Casimir bounds for Mn₁₀ as a sawtooth ring of 5 triangles

All 10 sites are Mn²⁺ (s = 5/2). H = Σ J Sᵢ·Sⱼ over 15 bonds (model values, cm⁻¹):
J = 6 on 1–2, 1–10, 2–3, 3–4, 4–5, 5–6, 6–7, 7–8, 8–9, 9–10
J = 3 on 1–3, 1–9, 3–5, 5–7, 7–9
Bound E₀, the lowest of its 6.0×10⁷ energies, by splitting H into solvable pieces.

Bounds are rounded outwards (lower ones down, upper ones up). Gaps, the slack and its shares come from the printed numbers.

If H is a sum of pieces, E₀ is at least the sum of their lowest eigenvalues. S(A) sums the spins on the sites A, so S(A)² = Σ s(s+1) + 2Σ Sᵢ·Sⱼ. Two such spins of sizes a and b, coupled to c (written a ⊗ b → c), have S(A)·S(B) = [c(c+1) − a(a+1) − b(b+1)]/2. Images are under the 10 symmetries generated by (2 10)(3 9)(4 8)(5 7) and (1 3)(4 10)(5 9)(6 8).

Minimizing each bond, E₀ ≥ −10×6×(5/2)×(5/2 + 1) − 5×3×(5/2)×(5/2 + 1) = −656.25. That would need S₁·S(2,3,9,10) = −4×8.75 = −35, below its minimum −27.5.

A star is a site with some of its neighbours. A linear program shares the couplings among stars:
  1.5 S₁·S(2,3,9,10) ≥ −1.5×(5/2)×(10 + 1) = −41.25; likewise S₃·S(1,2,4,5), S₅·S(3,4,6,7), S₇·S(5,6,8,9) and S₉·S(1,7,8,10)
  4.5 S₁·S(2,10) ≥ −4.5×(5/2)×(5 + 1) = −67.5; likewise S₃·S(2,4), S₅·S(4,6), S₇·S(6,8) and S₉·S(8,10)
Pairs in several pieces get their full J: 4.5 + 1.5 = 6 on 1–2; 2×1.5 = 3 on 1–3 (and pairs equivalent by symmetry). So E₀ ≥ −5×41.25 − 5×67.5 = −543.75. No weights do better: ⟨Sᵢ·Sⱼ⟩ = −7.5 on 1–2, 1–10, 2–3, 3–4, 4–5, 5–6, 6–7, 7–8, 8–9, 9–10; −6.25 on 1–3, 1–9, 3–5, 5–7, 7–9 obeys all such inequalities at this energy. But it makes S(1,2,3)² = 26.25 + 2×(−2×7.5 − 6.25) = −16.25, below its minimum 0.75.

Adding triangles:
  3 S₁·S(2,10) ≥ −3×(5/2)×(5 + 1) = −45; likewise S₃·S(2,4), S₅·S(4,6), S₇·S(6,8) and S₉·S(8,10)
  1.5 S(1,2,3)² ≥ 1.5×(1/2)×(3/2) = 1.125; likewise S(1,9,10)², S(3,4,5)², S(5,6,7)² and S(7,8,9)²
Pairs in several pieces get their full J: 2×3 = 6 on 1–2 (and pairs equivalent by symmetry). Subtract the squares' s(s+1) terms, 22.5×8.75 = 196.875. So E₀ ≥ −5×45 + 5×1.125 − 196.875 = −416.25.

S(A)², S(B)² and S(A)·S(B) commute, so mixed pieces are solvable too, bonded or not:
  6 S₂·S(1,3) + 1.5 S(1,3)² is least at 5/2 ⊗ 5 → 5/2: 6×(−15) + 1.5×30 = −45 [5 images]
Subtract the squares' s(s+1) terms, 15×8.75 = 131.25. So E₀ ≥ −5×45 − 131.25 = −356.25.

Any state's mean energy bounds E₀ from above. A collinear state with 2, 4, 6, 8, 10 down frustrates 1–3, 1–9, 3–5, 5–7, 7–9 and gives −10×37.5 + 5×18.75 = −281.25. In a coupled state Sᵢ acts as gᵢS(A) (projection theorem), with g = 1 at first. Joining A to B adds the energy K times the product S(A)·S(B), where K = Σ J gᵢgⱼ over the bonds between them:
  Align S(1,3) to 5: g = 1/2, inner bonds 3×6.25 = 18.75.
  Align S(4,6) to 5: g = 1/2.
  S(4,6) with S₅, 5 ⊗ 5/2 → 5/2: product (8.75 − 30 − 8.75)/2 = −15, K = 2×6×(1/2) = 6, energy −90; g scales by (30 − 15)/8.75 = 12/7 and −5/7.
  S(4,5,6) with S₈, 5/2 ⊗ 5/2 → 5: product (30 − 8.75 − 8.75)/2 = 6.25, K = 0, energy 0; g scales by 1/2 and 1/2.
  S(1,3) with S₂, 5 ⊗ 5/2 → 5/2: product (8.75 − 30 − 8.75)/2 = −15, K = 2×6×(1/2) = 6, energy −90; g scales by (30 − 15)/8.75 = 12/7 and −5/7.
  S(4,5,6,8) with S₇, 5 ⊗ 5/2 → 5/2: product (8.75 − 30 − 8.75)/2 = −15, K = 3×(−5/14) + 6×(3/7) + 6×(1/2) = 4.5, energy −67.5; g scales by (30 − 15)/8.75 = 12/7 and −5/7.
  S(1,2,3) with S₉, 5/2 ⊗ 5/2 → 5: product (30 − 8.75 − 8.75)/2 = 6.25, K = 3×(6/7) = 18/7, energy 225/14; g scales by 1/2 and 1/2.
  S(4…8) with S₁₀, 5/2 ⊗ 5/2 → 5: product (30 − 8.75 − 8.75)/2 = 6.25, K = 0, energy 0; g scales by 1/2 and 1/2.
  S(1,2,3,9) with S(4…8,10), 5 ⊗ 5 → 0: product (0 − 30 − 30)/2 = −30, K = 2×6×(3/7)×(1/2) + 6×(18/49)×(3/7) + 3×(−15/49)×(3/7) + 3×(−5/14)×(1/2) + 6×(1/2)×(1/2) = 801/196, energy −12015/98.
So E₀ ≤ 18.75 − 2×90 − 67.5 + 225/14 − 12015/98 < −335.28, with S = 0.

method | certified E₀ | relative gap to −354.01
15 bonds | ≥ −656.25 | 85%
+ 60 stars | ≥ −543.75 | 54%
+ 5 triangles | ≥ −416.25 | 18%
5 pieces as above | ≥ −356.25 | 0.63%
SDP, ⟨O†O⟩ ≥ 0 for O linear in the spins (7 moments, <0.1 s) | ≥ −393.76 | 11%
SDP, O quadratic (128 moments, 0.2 s) | ≥ −356.29 | 0.64%
collinear | ≤ −281.25 | 21%
coupled | ≤ −335.28 | 5.3%
matrix-product state (80 multiplets kept, S = 0, 1 s) | ≤ −354.01 | 0

Uncertified ⟨Sᵢ·Sⱼ⟩, averaged over images, in the matrix-product state (coupled state in brackets): −7.08 (−6.90) on 1–2, 4.71 (5.25) on 1–3. The last split's slack, −354.01 + 356.25 = 2.24, divides among its pieces by how far their means in that state (from unrounded correlations) exceed their minima:
piece | mean | minimum | share with images
6 S₂·S(1,3) + 1.5 S(1,3)² | −44.554 | −45 | 100%